Casimir inequalities for a spin-½ Heisenberg strip with four sites and one hexagon per cell

Each cell n ∈ ℤ has spins aₙ, bₙ, cₙ and dₙ of length ½ (ħ = 1), and

H = Σₙ [aₙ·bₙ + 2 (aₙ·cₙ + dₙ·bₙ₊₁ + bₙ·aₙ₊₁) + cₙ·dₙ].

Bound the ground-state energy per cell, e, in exact rationals by adding angular momenta.

Bounds and percentage ranges are rounded outwards (lower ends down, upper ends up). The gap and percentages come from the printed bounds.

Averaged over n, let x = ⟨aₙ·bₙ⟩, y = ⟨aₙ·cₙ + dₙ·bₙ₊₁⟩/2, z = ⟨bₙ·aₙ₊₁⟩ and u = ⟨cₙ·dₙ⟩, so that e = x + 4y + 2z + u. A block here is two groups of spins, with one coupling inside each and one between them. The pairs in a group of total length A add up to [A(A + 1) − Σs(s + 1)]/2, and groups of lengths A ≥ B have a scalar product in [−B(A + 1), AB]. A block's lowest level, averaged over its images under the lattice's symmetries, is a linear inequality on the means, and a linear program combines these.

Single bonds give x ≥ −3/4, y ≥ −3/4, z ≥ −3/4 and u ≥ −3/4, so e ≥ −3/4 − 3 − 3/2 − 3/4 = −6.

Blocks of three spins:
- a₁·(b₁ + c₁) ≥ −½×(1 + 1), so x + y ≥ −1 (the last optimum had −3/2).
- a₂·(b₁ + c₂) ≥ −½×(1 + 1), so y + z ≥ −1 (was −3/2).
- c₁·(a₁ + d₁) ≥ −½×(1 + 1), so y + u ≥ −1 (was −3/2).
Then e = (x + y) + 2(y + z) + (y + u) ≥ −1 − 2 − 1 = −4. An optimal point is x = −1/2, y = −1/2, z = −1/2, u = −1/2. Such blocks of four, five or six gain nothing in x, y, z and u alone.

All two-group blocks of up to six among seven consecutive spins (ordered a₁, b₁, c₁, d₁, a₂, …), with 15 unknowns, stay at −4.

From above, take products of blocks in which two groups at full length are coupled to their least total spin. The projection theorem gives the moments, and a bond between blocks has their product. Periods of 1 and 2 cells were searched.
- Single spins, repeated every cell: point a₁, d₁ up and b₁, c₁ down. Then x = −1/4, y = −1/4, z = −1/4 and u = −1/4, so e ≤ −2.
- Pairs, repeated every cell: couple a₁ with c₁ to a singlet, so that ⟨a₁·c₁⟩ = −3/4; likewise d₁ with b₂. Then x = 0, y = −3/4, z = 0 and u = 0, so e ≤ −3.
- Up to five spins: nothing lower was found.

Numerically, weighted clusters of 13 spins certify e ≥ −3.409 (0.4 s for the best cluster tried), and a matrix-product state of bond dimension 32 certifies e ≤ −3.358 (0.5 s). The gap between the rational bounds −4 and −3 is 1.00, about 30% of |e| ≈ 3.358. By the numerical bounds, the rational lower bound's own error is 59 to 65% of that gap.

The matrix-product state has x = −0.129, y = −0.634, z = −0.265 and u = −0.164 (uncertified). Its excess over −4 is the sum of each inequality's slack times its multiplier:

inequality | slack | multiplier | product
x + y ≥ −1 | 0.237 | 1 | 0.237
y + z ≥ −1 | 0.101 | 2 | 0.202
y + u ≥ −1 | 0.202 | 1 | 0.202

These products, from the rounded means, add up to 0.641.

With coupling J on the x and u bonds, e = Jx + 4y + 2z + Ju. Other blocks then matter too:
- a₂·(b₁ + b₂ + c₂) ≥ −½×(3/2 + 1), so x + y + z ≥ −5/4.

J | optimal x, y, z, u | e ≥
0 to 2 | −1/4, −3/4, −1/4, −1/4 | −7/2 − (1/2)J
2 to 8 | −3/4, −1/4, −1/4, −3/4 | −3/2 − (3/2)J